A wire network of nine cells at flux 1/5 per square

· · · 1 · ·
2 3 4 5 5 6
2 4 4 7 8 6
· 9 · · · ·

Equal digits mark the unit squares of one cell, and thin wires follow the cells' outlines. With f = 1/5 flux quanta per square, bound the lowest eigenvalue λ of (−i d/ds − a)², where a is the vector potential along a wire and junctions are Kirchhoff. In a superconductor, λ sets the Little–Parks shift of Tc.

Bounds are rounded outwards (lower ones down, upper ones up). Percentages come from the printed bounds.

From the picture's lower left corner, the junctions are at A(1, 3), B(2, 3), C(3, 3), D(4, 3), E(5, 3), F(1, 2), G(3, 2), H(4, 2), I(5, 2), J(1, 1), K(2, 1), L(3, 1), M(4, 1), N(5, 1). A ring of length P whose flux is δ from an integer costs at least (2πδ/P)². Share out each wire's kinetic energy among rings:

cells enclosed | wires | P | flux | level | share | share×level ≥
1 | CD CD′ | 4 | 1/5 | π²/100 | 1/3 | 0.0328
2 | AF AJ FJ | 6 | 2/5 | 4π²/225 | 1/3 | 0.0584
3 | AB AF BF | 4 | 1/5 | π²/100 | 1/2 | 0.0493
4 | BC BF CG FJ GL JK KL | 8 | 3/5 | π²/100 | 1/2 | 0.0493
6 | EI EN IN | 6 | 2/5 | 4π²/225 | 1/3 | 0.0584
7 | GH GL HM LM | 4 | 1/5 | π²/100 | 1/3 | 0.0328
8 | HI HM IN MN | 4 | 1/5 | π²/100 | 1/6 | 0.0164
9 | JK JK′ | 4 | 1/5 | π²/100 | 1/2 | 0.0493
1, 5 | CD′ CG DE EI GH HI | 8 | 3/5 | π²/100 | 1/3 | 0.0328
5, 8 | CD CG DE EI GH HM IN MN | 8 | 3/5 | π²/100 | 1/6 | 0.0164
7, 8 | GH GL HI IN LM MN | 6 | 2/5 | 4π²/225 | 1/6 | 0.0292
3, 4, 5, 7, 9 | AB AF BC CD DE EI FJ HI HM JK′ KL LM | 14 | 8/5 | 4π²/1225 | 1/6 | 0.0053
2, 3, 4, 5, 6, 7, 8, 9 | AB AJ BC CD DE EN JK′ KL LM MN | 18 | 13/5 | 4π²/2025 | 1/3 | 0.0064

No wire's shares may exceed 1 in all, and each wire collects share×level from every ring through it. The phase θ is for later.

wire | cells beside it | ℓ | θ = 2πf∫x dy | share used | cost per probability
AB | 3 | 1 | 0 | 1 | 0.0493 + 0.0053 + 0.0064 = 0.0610
AF | 2, 3 | 1 | −2π/5 | 1 | 0.0584 + 0.0493 + 0.0053 = 0.1130
AJ | 2 | 4 | 0 | 2/3 | 0.0584 + 0.0064 = 0.0648
BC | 4 | 1 | 0 | 1 | 0.0493 + 0.0053 + 0.0064 = 0.0610
BF | 3, 4 | 2 | −4π/5 | 1 | 0.0493 + 0.0493 = 0.0986
CD | 1, 5 | 1 | 0 | 1 | 0.0328 + 0.0164 + 0.0053 + 0.0064 = 0.0609
CD′ | 1 | 3 | −2π/5 | 2/3 | 0.0328 + 0.0328 = 0.0656
CG | 4, 5 | 1 | −6π/5 | 1 | 0.0493 + 0.0328 + 0.0164 = 0.0985
DE | 5 | 1 | 0 | 1 | 0.0328 + 0.0164 + 0.0053 + 0.0064 = 0.0609
EI | 5, 6 | 1 | −2π | 1 | 0.0584 + 0.0328 + 0.0164 + 0.0053 = 0.1129
EN | 6 | 4 | −24π/5 | 2/3 | 0.0584 + 0.0064 = 0.0648
FJ | 2, 4 | 1 | −2π/5 | 1 | 0.0584 + 0.0493 + 0.0053 = 0.1130
GH | 5, 7 | 1 | 0 | 1 | 0.0328 + 0.0328 + 0.0164 + 0.0292 = 0.1112
GL | 4, 7 | 1 | −6π/5 | 1 | 0.0493 + 0.0328 + 0.0292 = 0.1113
HI | 5, 8 | 1 | 0 | 5/6 | 0.0164 + 0.0328 + 0.0292 + 0.0053 = 0.0837
HM | 7, 8 | 1 | −8π/5 | 5/6 | 0.0328 + 0.0164 + 0.0164 + 0.0053 = 0.0709
IN | 6, 8 | 1 | −2π | 5/6 | 0.0584 + 0.0164 + 0.0164 + 0.0292 = 0.1204
JK | 4, 9 | 1 | 0 | 1 | 0.0493 + 0.0493 = 0.0986
JK′ | 9 | 3 | 2π/5 | 1 | 0.0493 + 0.0053 + 0.0064 = 0.0610
KL | 4 | 1 | 0 | 1 | 0.0493 + 0.0053 + 0.0064 = 0.0610
LM | 7 | 1 | 0 | 1 | 0.0328 + 0.0292 + 0.0053 + 0.0064 = 0.0737
MN | 8 | 1 | 0 | 5/6 | 0.0164 + 0.0164 + 0.0292 + 0.0064 = 0.0684

The cheapest wire bounds the whole, so λ ≥ 0.0609, set by CD and DE. From above, London's trial state has constant modulus. If its phase winds (0, 0, 0, 1, 1, 0, 0, 0, 0) times around the cells, its loop currents 2πj obey Kirchhoff's equations, with lengths as resistances and winding − flux as the source:

4j₁ − j₅ = −1/5
6j₂ − j₃ − j₄ = −2/5
−j₂ + 4j₃ − 2j₄ = −1/5
−j₂ − 2j₃ + 8j₄ − j₅ − j₇ − j₉ = 1 − 3/5
−j₁ − j₄ + 6j₅ − j₆ − j₇ − j₈ = 1 − 2/5
−j₅ + 6j₆ − j₈ = −2/5
−j₄ − j₅ + 4j₇ − j₈ = −1/5
−j₅ − j₆ − j₇ + 4j₈ = −1/5
−j₄ + 4j₉ = −1/5

Thus j ≈ (−0.0320, −0.0715, −0.0550, 0.0258, 0.0719, −0.0644, −0.0401, −0.0582, −0.0435), and Σj×(right side) ≈ 0.1536. Times 4π², over the total length 33, this gives λ ≤ 0.1838. The windings (0, 0, 0, 1, 0, 1, 0, 0, 0) give the next-lowest value, 0.2229.

Solving on each wire gives an exact count. The levels below k² number Σ⌊kℓ/π⌋ plus the negative pivots of the Hermitian matrix with diagonal Σ cot kℓ and off-diagonals −Σexp(iθ)/sin kℓ.

Here every kℓ is below π, so only the pivots count.

k | pivots, A to N | count
0.4003 | 4.70, 4.29, 5.94, 3.53, 2.83, 2.57, 4.75, 5.70, 3.72, 3.53, 2.44, 2.40, 2.37, 0.0023 | 0
0.4004 | 4.69, 4.29, 5.94, 3.53, 2.83, 2.56, 4.75, 5.70, 3.72, 3.53, 2.44, 2.40, 2.36, −0.0094 | 1

The count gives 0.160240 ≤ λ ≤ 0.160321. The rings reach 38% of that upper bound, and London's exceeds it by 15%.

The three methods at this and other fields:

flux f | rings' bound, best shares | λ | London's bound | windings
1/20 | 0.0178 | 0.0337 to 0.0338 | 0.0341 | (0, 0, 0, 0, 0, 0, 0, 0, 0)
1/10 | 0.0434 | 0.0914 to 0.0915 | 0.109 | (0, 0, 0, 1, 0, 0, 0, 0, 0)
1/5 | 0.0640 | 0.160240 to 0.160321 | 0.184 | (0, 0, 0, 1, 1, 0, 0, 0, 0)
3/10 | 0.0732 | 0.187 to 0.188 | 0.205 | (0, 1, 0, 1, 1, 1, 0, 0, 0)
2/5 | 0.0507 | 0.198 to 0.199 | 0.304 | (0, 1, 0, 1, 1, 1, 1, 0, 0)
1/2 | 0.0856 | 0.180 to 0.181 | 0.353 | (0, 1, 0, 2, 1, 1, 0, 1, 0)